H in an anisotropic trap, m = 1: a lower bound from the local energy, built term by term

An electron moves at distance r from a charge 1 fixed at the origin, and at distance ρ from the z axis. A harmonic trap centred on the origin has frequency 0.15 along z and 0.4 across. E is the lowest level with angular momentum 1 about the z axis. In atomic units
  H = −∇²/2 + V, with V = −1/r + 2ρ²/25 + 9z²/800.
A large variational calculation gives E ≈ 0.401779 (computed). The task is to prove a lower bound without a basis set.

The configurations are 0 ≤ ρ ≤ r, and V = −1/r + 9r²/800 + 11ρ²/160. The lowest state is unique and has no nodes beyond those that its symmetry forces, so it is χ times a function of r and ρ, where χ = x + iy. As ∇²χ = 0, ∇²(χf) = χΔf, where Δf = ∇²f + 2∇χ·∇f/χ. Then
  |∇r|² = 1, |∇ρ|² = 1, ∇r·∇ρ = ρ/r, Δr = 4/r, Δρ = 3/ρ.

The local energy of φ = χ exp(−S) is
  W = Hφ/φ = V + ΔS/2 − |∇S|²/2.
For any state ψ of this form, integration by parts gives ⟨ψ|H − W|ψ⟩ = ∫|∇ψ − ψ∇φ/φ|²/2 ≥ 0, so E ≥ inf W (Barta's inequality). Here S must be finite inside the region. It may have cusps, but no kink across a surface, which would add a delta function to W. W is concave in the coefficients of S, so optimizing them is a convex problem with one constraint for each configuration, and only a few constraints are active. Adding a multiple of f to S changes W at the rate Δf/2 − ∇S·∇f. It can raise the best bound by at most its coefficient times the sum of these rates, weighted by the active constraints' Lagrange multipliers. Limits are for ε → 0⁺. Where W diverges, the constraint is that its leading coefficient is not negative, and the rates are those of that coefficient. The rates use the printed coefficients. Multipliers and optimized values are only computed. The multipliers add up to 1, apart from those where W diverges, and negligible ones are left out. “Proved” means that W ≥ the bound, with its denominators cleared, was verified rigorously for all configurations by Bernstein subdivision. Proved bounds are rounded down, and the gaps and their percentages come from the bounds and E as printed.

Start with S = αr, for which
  W = (2α − 1)/r − α²/2 + 9r²/800 + 11ρ²/160.
With α = 0.7, E ≥ −0.02 is proved, which leaves a gap of 0.42 to the computed E.
At the optimum, the active constraint is:
  (1) r = 2.74, ρ = 0 (along the axis): multiplier 1
Constraint (1) lies on ρ = 0, where
  W = (2α − 1)/r − α²/2 + 9r²/800.

Each new term comes from a scan of simple ones, with constants sized from the variational wave function. Every candidate in turn is added, with all the coefficients roughly optimized, and one is picked by how much of the gap it closes, with a penalty for a long Δf. The other candidates shown are sampled afterwards, favouring those that gain, but leaving out any that beat it or nearly tie. Pairs of the candidates shown are tried too, though some may be skipped. A pair is kept only if it looks clearly better than those tried that include the term picked and have no tiny coefficient. The search also tries dropping a term that it added earlier, or changing any constant in it. These tries are reported only when they are adopted.

Round 1. About 80 candidates are tried for a term βf, including these:
  f = ρ⁴/r², Δf = 24ρ²/r² − 18ρ⁴/r⁴.
  f = ρ³/r², Δf = 15ρ/r² − 14ρ³/r⁴.
  f = rρ²/(1 + r), Δf = 8r/(1 + r) + 8ρ²/(r(1 + r)) − 10ρ²/(1 + r)² + 2rρ²/(1 + r)³.
  f = ρ²/(5 + r), Δf = 8/(5 + r) − 8ρ²/(r(5 + r)²) + 2ρ²/(5 + r)³.
With all the coefficients optimized again:
  f | rate at (1) | best β | bound
  ρ⁴/r² | 0 | no gain (meaning under about 1% of what is left to gain)
  ρ³/r² | 0 | no gain
  rρ²/(1 + r) | 2.9 | 0.15 | 0.36
  ρ²/(5 + r) | 0.52 | 0.59 | 0.28
Keep rρ²/(1 + r), so that S = αr + βrρ²/(1 + r).
With β = 0.15 and α = 0.63, E ≥ 0.358 is proved, which leaves a gap of 0.044.
At the optimum, the active constraints are:
  (1) r = 2.23, ρ = 2.23 (perpendicular to the axis): multiplier 0.77
  (2) r = 1.3, ρ = 0 (along the axis): multiplier 0.23
Constraint (1) lies on r = ρ, where
  W = (2α − 1)/ρ + 2ρ²/25 + 8βρ/(1 + ρ) − 5βρ²/(1 + ρ)² + βρ³/(1 + ρ)³ − (α + 3βρ²/(1 + ρ) − βρ³/(1 + ρ)²)²/2.

Round 2. About 70 candidates are tried for a term γf, including these:
  f = ρ, Δf = 3/ρ. It makes εW → 3γ/2 at r = 2 + ε, ρ = ε, so γ ≥ 0.
  f = r(r² − ρ²)/(2 + r), Δf = 2(20r² − 16ρ² + 10r³ − 6rρ² + r⁴)/(r(2 + r)³).
  f = r²/(5 + r), Δf = 10/(5 + r) − 8r/(5 + r)² + 2r²/(5 + r)³.
  f = ρ⁶/r⁵, Δf = 48ρ⁴/r⁵ − 50ρ⁶/r⁷.
  f = ln(5 + r² − ρ²), Δf = 2/(5 + r² − ρ²) − 4r²/(5 + r² − ρ²)² + 4ρ²/(5 + r² − ρ²)².
  f = ρ⁴/r².
With all the coefficients optimized again:
  f | rates at (1), (2) | weighted sum | best γ | bound
  ρ | −0.49, +∞ | +∞ | 0.0085 | 0.361
  r(r² − ρ²)/(2 + r) | 0.53, 0.41 | 0.50 | 0.058 | 0.385
  r²/(5 + r) | −0.073, 0.44 | 0.045 | 0.41 | 0.374
  ρ⁶/r⁵ | −1.6, 0 | −1.2 | −0.0098 | 0.368
  ln(5 + r² − ρ²) | 0.2, −0.17 | 0.11 | 0.088 | 0.364
  ρ⁴/r² | −2.2, 0 | −1.7 | −0.016 | 0.372
Keep r(r² − ρ²)/(2 + r), so that S = αr + βrρ²/(1 + r) + γr(r² − ρ²)/(2 + r).
With γ = 0.058, β = 0.167 and α = 0.59, E ≥ 0.3844 is proved, which leaves a gap of 0.017.
At the optimum, the active constraints are:
  (1) r = 2.58, ρ = 2.58 (perpendicular to the axis): multiplier 0.55
  (2) r = 1.28, ρ = 0 (along the axis): multiplier 0.37
  (3) r = 4.5, ρ = 0 (along the axis): multiplier 0.08

Round 3. About 70 candidates are tried for a term δf, including these:
  f = ρ⁴/r³, Δf = 24ρ²/r³ − 24ρ⁴/r⁵.
  f = ρ²/(1 + ρ²), Δf = 8/(1 + ρ²)³.
  f = (r² − ρ²)/(1 + r), Δf = 2/(1 + r) − 8r/(1 + r)² + 8ρ²/(r(1 + r)²) + 2r²/(1 + r)³ − 2ρ²/(1 + r)³.
One more from the sample is left out, because its weighted sum of rates is unreliable.
With all the coefficients optimized again:
  f | rates at (1), (2), (3) | weighted sum | best δ | bound
  ρ⁴/r³ | −1.3, 0, 0 | −0.72 | −0.0067 | 0.3889
  ρ²/(1 + ρ²) | −0.11, 4, 4 | 1.7 | 0.027 | 0.3944
  (r² − ρ²)/(1 + r) | 0.28, −0.95, −1.3 | −0.30 | −0.017 | 0.3875
Keep ρ²/(1 + ρ²), so that S = αr + βrρ²/(1 + r) + γr(r² − ρ²)/(2 + r) + δρ²/(1 + ρ²).
With δ = 0.03, γ = 0.0645, β = 0.1741 and α = 0.545, E ≥ 0.3942 is proved, which leaves a gap of 0.0076.
At the optimum, the active constraints are:
  (1) r = 2.44, ρ = 2.44 (perpendicular to the axis): multiplier 0.58
  (2) r = 1.35, ρ = 1.01 (at 48° to the axis): multiplier 0.39
  (3) r = 7.5, ρ = 1.2 (at 9° to the axis): multiplier 0.03

Round 4. About 70 candidates are tried for a term ηf, including these:
  f = (r² − ρ²)²/(5 + r)², Δf = 6(50r + 20ρ² − r³ + 3rρ²)(r² − ρ²)/(r(5 + r)⁴).
  f = ρ⁶/r⁵.
  f = ρ²/(20 + r²), Δf = 8/(20 + r²) − 18ρ²/(20 + r²)² + 8r²ρ²/(20 + r²)³.
  f = ρ³/(5 + r)², Δf = 15ρ/(5 + r)² − 20ρ³/(r(5 + r)³) + 6ρ³/(5 + r)⁴.
With all the coefficients optimized again:
  f | rates at (1), (2), (3) | weighted sum | best η | bound
  (r² − ρ²)²/(5 + r)² | 0, 0.071, −9.8 | −0.27 | −0.019 | 0.3979
  ρ⁶/r⁵ | −1.65, 2.08, 0.00186 | −0.15 | no gain
  ρ²/(20 + r²) | −0.097, 0.11, 0.041 | −0.012 | −0.065 | 0.3948
  ρ³/(5 + r)² | −0.112, 0.116, 0.0459 | −0.018 | −0.18 | 0.3969
Keep (r² − ρ²)²/(5 + r)², so that S = αr + βrρ²/(1 + r) + γr(r² − ρ²)/(2 + r) + δρ²/(1 + ρ²) + η(r² − ρ²)²/(5 + r)².
With η = −0.019, δ = 0.03, γ = 0.075, β = 0.1767 and α = 0.5398, E ≥ 0.3977 is proved, which leaves a gap of 0.0041.
At the optimum, the active constraints are:
  (1) r = 2.8, ρ = 2.56 (at 66° to the axis): multiplier 0.5
  (2) r = 1.37, ρ = 1.04 (at 49° to the axis): multiplier 0.46
  (3) r = 4.6, ρ = 1.9 (at 24° to the axis): multiplier 0.04

Round 5. About 70 candidates are tried for a term ζf, including these:
  f = ρ⁴/(r³(1 + r)), Δf = 24ρ²/(r³(1 + r)) − 24ρ⁴/(r⁵(1 + r)) − 6ρ⁴/(r⁴(1 + r)²) + 2ρ⁴/(r³(1 + r)³).
  f = r²/(5 + r²), Δf = 10(25 + r²)/(5 + r²)³.
  f = ρ²/(5 + ρ²), Δf = 200/(5 + ρ²)³.
  f = ρ³/r².
With all the coefficients optimized again:
  f | rates at (1), (2), (3) | weighted sum | best ζ | bound
  ρ⁴/(r³(1 + r)) | −0.076, 0.66, 0.047 | 0.27 | 0.0064 | 0.3994
  r²/(5 + r²) | −0.140, 0.184, −0.0683 | 0.012 | 0.033 | 0.3983
  ρ²/(5 + ρ²) | −0.174, 0.256, −0.0532 | 0.029 | 0.017 | 0.3981
  ρ³/r² | −0.62, 1.5, 0.32 | 0.39 | 0.0044 | 0.3990
Keep ρ⁴/(r³(1 + r)), so that S = αr + βrρ²/(1 + r) + γr(r² − ρ²)/(2 + r) + δρ²/(1 + ρ²) + η(r² − ρ²)²/(5 + r)² + ζρ⁴/(r³(1 + r)).
With ζ = 0.0064, η = −0.023, δ = 0.025, γ = 0.0756, β = 0.1754 and α = 0.5403, E ≥ 0.3992 is proved, which leaves a gap of 0.0026.
At the optimum, the active constraints are:
  (1) r = 2.43, ρ = 2.43 (perpendicular to the axis): multiplier 0.411
  (2) r = 3.17, ρ = 2.15 (at 43° to the axis): multiplier 0.26
  (3) r = 1.35, ρ = 1.04 (at 50° to the axis): multiplier 0.24
  (4) r = 0.97, ρ = 0.97 (perpendicular to the axis): multiplier 0.08
  (5) r = 0.5, ρ = 0 (along the axis): multiplier 0.009

Round 6. About 60 candidates are tried for a term κf, including these:
  f = ρ³/(5 + r), Δf = 15ρ/(5 + r) − 10ρ³/(r(5 + r)²) + 2ρ³/(5 + r)³.
  f = (r² − ρ²)²/(2 + r)², Δf = 6(8r + 8ρ² − r³ + 3rρ²)(r² − ρ²)/(r(2 + r)⁴).
  f = rρ²/(5 + r²), Δf = 8r/(5 + r²) + 8ρ²/(r(5 + r²)) − 22rρ²/(5 + r²)² + 8r³ρ²/(5 + r²)³.
  f = ρ⁴/r³.
  f = ρ⁶/r⁵.
  f = r/(10 + ρ²), Δf = 40(10 − 2r² + ρ²)/(r(10 + ρ²)³).
With all the coefficients optimized again:
  f | rates at (1), (2), (3), (4), (5) | weighted sum | best κ | bound
  ρ³/(5 + r) | −0.67, 0.23, 0.81, 0.75, 0 | 0.039 | 0.0093 | 0.39965
  (r² − ρ²)²/(2 + r)² | 0, −0.21, 0.21, 0, 0.11 | −0.0032 | no gain
  rρ²/(5 + r²) | −0.57, −0.094, 0.61, 0.71, 0.38 | −0.052 | −0.016 | 0.39979
  ρ⁴/r³ | −1.24, 0.429, 1.74, −0.765, 0 | −0.042 | no gain
  ρ⁶/r⁵ | −1.6, 0.54, 2.1, −1.8, 0 | −0.16 | −0.00022 | 0.39941
  r/(10 + ρ²) | −0.012, −0.027, 0.025, 0.085, 0.32 | 0.0037 | 0.25 | 0.40008
Keep r/(10 + ρ²), so that S = αr + βrρ²/(1 + r) + γr(r² − ρ²)/(2 + r) + δρ²/(1 + ρ²) + η(r² − ρ²)²/(5 + r)² + ζρ⁴/(r³(1 + r)) + κr/(10 + ρ²).
With κ = 0.25, ζ = 0.0074, η = −0.031, δ = 0.023, γ = 0.0789, β = 0.18113 and α = 0.5163, E ≥ 0.4 is proved, which leaves a gap of 0.0018.

In all, S = 0.5163r + 0.18113rρ²/(1 + r) + 0.0789r(r² − ρ²)/(2 + r) + 0.023ρ²/(1 + ρ²) − 0.031(r² − ρ²)²/(5 + r)² + 0.0074ρ⁴/(r³(1 + r)) + 0.25r/(10 + ρ²)
gives E ≥ 0.4. The gap is 0.42% of the first one. Optimized, all the terms give 0.40008, and leaving out one that was added earlier would give:
  without rρ²/(1 + r): 0.356
  without r(r² − ρ²)/(2 + r): 0.369
  without ρ²/(1 + ρ²): 0.3889
  without (r² − ρ²)²/(5 + r)²: 0.3950
  without ρ⁴/(r³(1 + r)): 0.3981